Pairing of 40 active spin-½ fermions in momentum shells of a periodic square: quasi-spin bounds

Above seven frozen levels, the model keeps four levels at ε = 0, 3, 6, 7 (in model units), with room for Ω = 8, 8, 4, 8 time-reversed pairs. All 40 spin-½ fermions are paired (seniority 0). With p_j pairs in level j, and S₊ = Σ S_j₊ creating a pair in any state,
H = 6 p₂ + 12 p₃ + 14 p₄ − G S₊S₋, G = 0.25.
Bound the lowest energy E in this sector.

Bounds are rounded outwards (lower ones down, upper ones up), and the terms that go into them to the safe side. Gaps come from the printed numbers, unless stated otherwise.

The levels are quasi-spins 4, 4, 2, 4, with S_j₊S_j₋ = p_j(Ω_j − p_j + 1). The Fermi sea p = (8, 8, 4, 0) gives E ≤ 96 − 0.25·(8·1 + 8·1 + 4·1) = 91. The total quasi-spin is ≤ 14, so its Casimir gives S₊S₋ ≤ 20·9 = 180 and E ≥ 96 − 0.25·180 = 51. The state φ that attains 180 fills each level to 5/7, and has energy (5/7)·208 − 45 ≤ 103.58.

Schur complement. The state φ draws 20 of 28 places without replacement, so its energy variance is (20·8/27)·[2432/28 − (208/28)²] ≤ 187.695. Orthogonal to φ the quasi-spin is ≤ 13, so S₊S₋ ≤ 19·8 and H ≥ 96 − 0.25·152 = 58. With φ's energy rounded down, the lower root of (103.571 − E)(58 − E) = 187.695 gives E ≥ 54.19.

Two-level pieces. Write H as a sum of three pieces, each with one step of the spectrum and a share of G, so that E is at least the sum of their minima. With q pairs above level k, a piece is tridiagonal in q, for two quasi-spins that Perron–Frobenius makes maximal.
k | piece | quasi-spins | q | lowest ≥
1 | 6 q − 0.02 S₊S₋ | 4, 10 | 12 to 20 | 69.624
2 | 6 q − 0.1675 S₊S₋ | 8, 6 | 4 to 12 | 10.229
3 | 2 q − 0.0625 S₊S₋ | 10, 4 | 0 to 8 | −3.070
Summing all three, E ≥ 76.78.

Cauchy–Schwarz. Here the hole ordering S₊S₋ = S₋S₊ + 12 does better. With weights w = 0.143, 0.249, 0.215, 0.393 of sum 1, S₋S₊ ≤ Σ S_j₋S_j₊/w_j, so H ≥ Σ f_j(p_j) − 3 with convex f_j:
f₁ = −(0.25/0.143)(p + 1)(8 − p), increments −10.49, −6.99, −3.50, 0, 3.50, 6.99, 10.49, 13.99
f₂ = 6 p − (0.25/0.249)(p + 1)(8 − p), increments −0.02, 1.98, 3.99, 6.00, 8.01, 10.02, 12.02, 14.03
f₃ = 12 p − (0.25/0.215)(p + 1)(4 − p), increments 9.67, 12.00, 14.33, 16.65
f₄ = 14 p − (0.25/0.393)(p + 1)(8 − p), increments 10.18, 11.46, 12.73, 14.00, 15.27, 16.54, 17.82, 19.09
The 20 smallest increments end at 13.99 (next: 14.00) and give p = (8, 7, 2, 3), so E ≥ 0 + 33.967 + 17.023 + 29.277 − 3 ≥ 77.26.

Barta. No off-diagonal element of H is positive, so E is at least the least local energy Hψ/ψ of any ψ > 0. With the amplitude Π x_j^p_j on each placement of the 20 pairs, Hψ/ψ = Σ 2ε_j p_j − G[20 + (Σ p_j/x_j)(Σ (Ω_j − p_j) x_j)]. For x = 1, 0.6603, 0.3337, 0.2075, the five lowest of the 145 fillings p and the highest are
(8, 8, 4, 0): 96 − 0.25·(20 + 32.103·1.66) ≥ 77.67
(8, 8, 0, 4): 104 − 0.25·(20 + 39.393·2.1648) ≥ 77.68
(0, 8, 4, 8): 208 − 0.25·(20 + 62.657·8) ≥ 77.68
(8, 0, 4, 8): 160 − 0.25·(20 + 58.5411·5.2824) ≥ 77.69
(8, 8, 3, 1): 98 − 0.25·(20 + 33.926·1.7862) ≥ 77.85
(4, 8, 4, 4): 152 − 0.25·(20 + 47.38·4.83) ≥ 89.78
So E ≥ 77.67.

The projected BCS state (S₁₊ + 0.58 S₂₊ + 0.22 S₃₊ + 0.14 S₄₊)²⁰|0⟩/20! has a squared norm of about 1.64×10⁻⁷, the t²⁰ coefficient of (1 + t)⁸ (1 + 0.3364 t)⁸ (1 + 0.0484 t)⁴ (1 + 0.0196 t)⁸. It has ⟨p⟩ ≈ 7.75, 7.28, 2.29, 2.69 and, from unrounded values, Σ 2ε_j⟨p_j⟩ ≤ 108.7316 and ⟨S₊S₋⟩ ≥ 111.3445, so E ≤ 108.7316 − 0.25·111.3445 ≤ 80.896. Barta's least and greatest local energies Hψ/ψ for a converged ψ > 0 (145 components, 20 ms) give 80.858 ≤ E ≤ 80.859, with ⟨p⟩ ≈ 7.74, 7.27, 2.25, 2.75. That upper bound is a gain of 10.141 on the sea, of which this projected state misses 0.36%.

The column G = 0.25 gives the gap from each lower bound above to 80.859, as a share of that gain. The other two use their own gains, and retuned, unrounded bounds.
method | G = 0.0625 | G = 0.25 | G = 1 | time
Casimir | 5493% | 294% | 40% | <1 ms
Schur | 6449% | 263% | 21% | 1 ms
two-level pieces | 501% | 40% | 2.0% | 20 ms
Cauchy–Schwarz | 4.6% | 35% | 19% | 70 ms
Barta | 355% | 31% | 1.8% | 50 ms